Rydberg blockade on a line of 22, at detuning Δ = 0

22 atoms are numbered along a line, and atoms up to three places apart are blockaded. No such pair may be doubly excited. In units of half the Rabi frequency, H = −Σ σˣᵢ − Δk on the allowed configurations, where k counts excited atoms and Δ = 0. Bound the lowest energy E₀.

Bounds, including those on Hψ/ψ, ⟨k⟩ and the cliques' levels, are rounded outwards (lower ones down, upper ones up). Widths come from the printed bounds.

Keeping the blockade only inside the cliques {1,2,3,4}, {5,6}, {7,8,9,10}, {11,12,13,14}, {15,16,17,18}, {19,20,21,22} enlarges the space, which can only lower the energy. Each clique is then a superatom whose drive grows as √size, with lowest level −√4 = −2 and −√2 > −1.415, so E₀ ≥ −5×2 − 1.415 = −11.415.

Off-diagonal elements are ≤ 0, so E₀ ≥ min Hψ/ψ for any ψ > 0 (Barta). The N(k) configurations with k excitations leave at most F(k) atoms free to be excited. Take ψ = 0.52ᵏ. Then Hψ/ψ (last column) is lowest for an excited set that leaves the most free:
k | N | such a set | its free atoms | F | −k/0.52 − 0.52F ≥
0 | 1 | {} | {1…22} | 22 | −11.44
1 | 22 | {1} | {5…22} | 18 | −11.29
2 | 171 | {1,5} | {9…22} | 14 | −11.13
3 | 560 | {1,5,9} | {13…22} | 10 | −10.97
4 | 715 | {1,5,9,13} | {17…22} | 6 | −10.82
5 | 252 | {1,5,9,13,17} | {21,22} | 2 | −10.66
6 | 7 | {1,5,9,13,17,21} | {} | 0 | −11.54
So this ψ gives E₀ ≥ −11.54. From above, ψ = 0.45ᵏ weights the rows by N×0.2025ᵏ ≈ 1, 4.46, 7.01, 4.65, 1.20, 0.0858, 0.000483. The unrounded weights give ⟨k⟩ ≥ 2.046, so E₀ ≤ −(2/0.45)⟨k⟩ ≤ −9.09.

Now let ψ be any function of k. Barta gives E₀ ≥ −11.01 if every ratio r(k) = ψ(k+1)/ψ(k) has F(k)r(k) ≤ 11.01 − k/r(k−1). Rounding each down:
  r(0) = 11.01/22 → 0.5004
  r(1) = (11.01 − 1/0.5004)/18 → 0.5006
  r(2) = (11.01 − 2/0.5006)/14 → 0.501
  r(3) = (11.01 − 3/0.501)/10 → 0.5021
  r(4) = (11.01 − 4/0.5021)/6 → 0.5072
  r(5) = (11.01 − 5/0.5072)/2 → 0.5759
and finally 11.01 − 6/0.5759 ≈ 0.59 ≥ 0. This is a tridiagonal eigenproblem with squared off-diagonals (k+1)F(k) = 22, 36, 42, 40, 30, 12. Rayleigh's upper bound replaces F(k) by its mean (k+1)N(k+1)/N(k), giving 22, 2²×171/22 ≈ 31.1, 3²×560/171 ≈ 29.5, 4²×715/560 ≈ 20.4, 5²×252/715 ≈ 8.81, 6²×7/252 ≈ 1.00.

Or each excited atom brings its own factor:
atoms | neighbours | factor | true occupation ≈
1, 22 | 1: {2,3,4} | 0.54 | 0.21
2, 21 | 2: {1,3,4,5} | 0.54 | 0.12
3, 20 | 3: {1,2,4,5,6} | 0.45 | 0.07
4, 19 | 4: {1,2,3,5,6,7} | 0.45 | 0.05
5, 18 | 5: {2,3,4,6,7,8} | 0.54 | 0.09
6, 17 | 6: {3,4,5,7,8,9} | 0.54 | 0.10
7, 16 | 7: {4,5,6,8,9,10} | 0.45 | 0.09
8, 15 | 8: {5,6,7,9,10,11} | 0.45 | 0.08
9, 14 | 9: {6,7,8,10,11,12} | 0.54 | 0.08
10, 13 | 10: {7,8,9,11,12,13} | 0.54 | 0.09
11, 12 | 11: {8,9,10,12,13,14} | 0.45 | 0.09
Of the 1728 configurations, none is worse than the first of these three:
  {3,7,11,15,19} excited, none free: −5/0.45 ≥ −11.112
  {3,7,11,15,20} excited, none free: −5/0.45 ≥ −11.112
  {3,7,11,16,20} excited, none free: −5/0.45 ≥ −11.112
So E₀ ≥ −11.112, against −11.54 with one factor.

Barta's and Rayleigh's bounds, each optimized separately, with parameters counted after symmetry and widths relative to the 9.2312 that driving provably gains:
  ψ(k), from the two tridiagonal eigenvalues (6 parameters): [−11.0055, −9.1104], 21%
  a factor per excited atom (11 parameters): [−11.0454, −9.1867], 20%
  × a function of k (16 parameters): [−10.4447, −9.1952], 14%
  × a factor per free atom (26 parameters, 0.1 s): [−9.3653, −9.2291], 1.5%
  × pair factors at distance 2 in the blockade graph (42 parameters, 0.4 s): [−9.2860, −9.2298], 0.61%
  eigenvector (all 1728 configurations): [−9.2313, −9.2312]

Eigenvectors also give E₀ ≥ −8.7146 at Δ = −0.25 and −9.7898 at 0.25. By concavity in Δ, the ground state's ⟨k⟩ lies between 4(9.2312 − 8.7146) = 2.0664 and 4(9.7898 − 9.2312) = 2.2344.